Certified correlations of a spin-½ Heisenberg strip with four sites, one triangle and one pendant spin per cell

Each cell n ∈ ℤ has spins aₙ, bₙ, cₙ and dₙ of length ½ (ħ = 1), and

H = Σₙ [aₙ·bₙ + bₙ·cₙ + aₙ·cₙ + 0.5 bₙ·dₙ + cₙ·aₙ₊₁].

Bound the mean of O = bₙ·dₙ, averaged over n, in every ground state, and then other correlations.

Bounds, including those on probabilities, are rounded outwards (lower ones down, upper ones up). Widths and probabilities come from the printed bounds.

The spectrum of O runs from −0.75 to 0.25. A matrix-product state of bond dimension χ = 48 has energy at most U = −1.4354 per cell. A ground state of H is a trial state for H + tΣₙO, so if that operator's energy is at least L(t), then t⟨O⟩ ≥ L(t) − U.

For t = −0.25, that operator is the sum of the translates of

K = 0.46 a₁·b₁ + 0.54 a₂·b₂ + 0.8 b₁·c₁ + 0.2 b₂·c₂ + 0.54 a₁·c₁ + 0.46 a₂·c₂ + 0.25 b₁·d₁ + c₁·a₂.

The sectors of K begin at −1.3321 for total spin ½, −1.298 for 3/2, −0.678 for 5/2 and 1.0625 for 7/2. So ⟨O⟩ ≤ (−1.333 + 1.4354)/(−0.25) ≤ −0.409.

Averaged over translations, any state's density matrix on the consecutive sites a₁, b₁, c₁, d₁, a₂, b₂, c₂, d₂, a₃, b₃, c₃ (written a₁…c₃) has equal marginals on its first and last seven spins. Minimizing the energy over all such matrices, at round values of t picked with hindsight from the optimization below, gives:

t | L(t) | ⟨O⟩
−0.5 | −1.228 | ≤ −0.414
−0.2 | −1.3220 | ≤ −0.567
−0.1 | −1.3794 | ≤ −0.560
0.1 | −1.5038 | ≥ −0.684
0.2 | −1.5692 | ≥ −0.669
0.5 | −1.774 | ≥ −0.678

With t optimized for each side, and shown rounded, the interval closes as follows. Each row rests on separate certificates, which are not printed. Widths are fractions of the operator's spectral range.

best cluster tried of each length, by L(0) | L(0) | best t (lower, upper) | ⟨O⟩ | width | time
a₁…a₂ | −1.596 | 3.2, −0.746 | −0.742 to 0.106 | 85% | 0.3 s
c₁…d₂ | −1.547 | 3.2, −0.96 | −0.742 to 0.091 | 83% | 0.07 s
a₁…c₂ | −1.470 | 1.7, −0.265 | −0.738 to −0.446 | 29% | 0.1 s
a₁…d₂ | −1.470 | 1.6, −0.263 | −0.738 to −0.447 | 29% | 0.2 s
a₁…a₃ | −1.4439 | 0.41, −0.1725 | −0.687 to −0.552 | 14% | 0.3 s
c₁…d₃ | −1.4412 | 0.27, −0.16 | −0.672 to −0.558 | 11% | 0.9 s
a₁…c₃ | −1.4403 | 0.24, −0.16 | −0.669 to −0.568 | 10% | 4 s

Without any U, a₁…c₃ allows −0.75 to 0.25; with U = −0.743 (χ = 1), −0.75 to 0.25; with U = −1.232 (χ = 2), −0.75 to −0.009; with U = −1.4 (χ = 4), −0.726 to −0.430; with U = −1.43455 (χ = 8), −0.672 to −0.563.

The same method bounds other means. The last two columns, from the density matrix that gives L(0) and from the trial state, are uncertified.

operator | spectral range | proved on a₁…c₃ | width | at L(0) | trial state
aₙ·bₙ | 1 | −0.261 to −0.125 | 14% | −0.194 | −0.210
aₙ·cₙ | 1 | −0.253 to −0.089 | 16% | −0.167 | −0.130
bₙ·dₙ | 1 | −0.669 to −0.568 | 10% | −0.623 | −0.613
cₙ·aₙ₊₁ | 1 | −0.613 to −0.526 | 8.7% | −0.573 | −0.579
cₙ·dₙ | 1 | 0.085 to 0.171 | 8.6% | 0.132 | 0.142
dₙ·aₙ₊₁ | 1 | −0.221 to −0.089 | 13% | −0.153 | −0.166
dₙ·bₙ₊₁ | 1 | 0.005 to 0.118 | 11% | 0.077 | 0.062
bₙ·aₙ₊₁ | 1 | 0.069 to 0.157 | 8.8% | 0.116 | 0.123
dₙ·cₙ₊₁ | 1 | −0.054 to 0.075 | 13% | −0.003 | 0.035

These averages over n have consequences. The spins bₙ and dₙ are entangled for at least some n, as −0.568 < −0.25, the limit for separable states, and form a singlet with mean probability 81.8 to 91.9%. The spins cₙ and aₙ₊₁ are entangled for at least some n, as −0.526 < −0.25, and form a singlet with mean probability 77.6 to 86.3%. The sign of ⟨dₙ·cₙ₊₁⟩ stays open.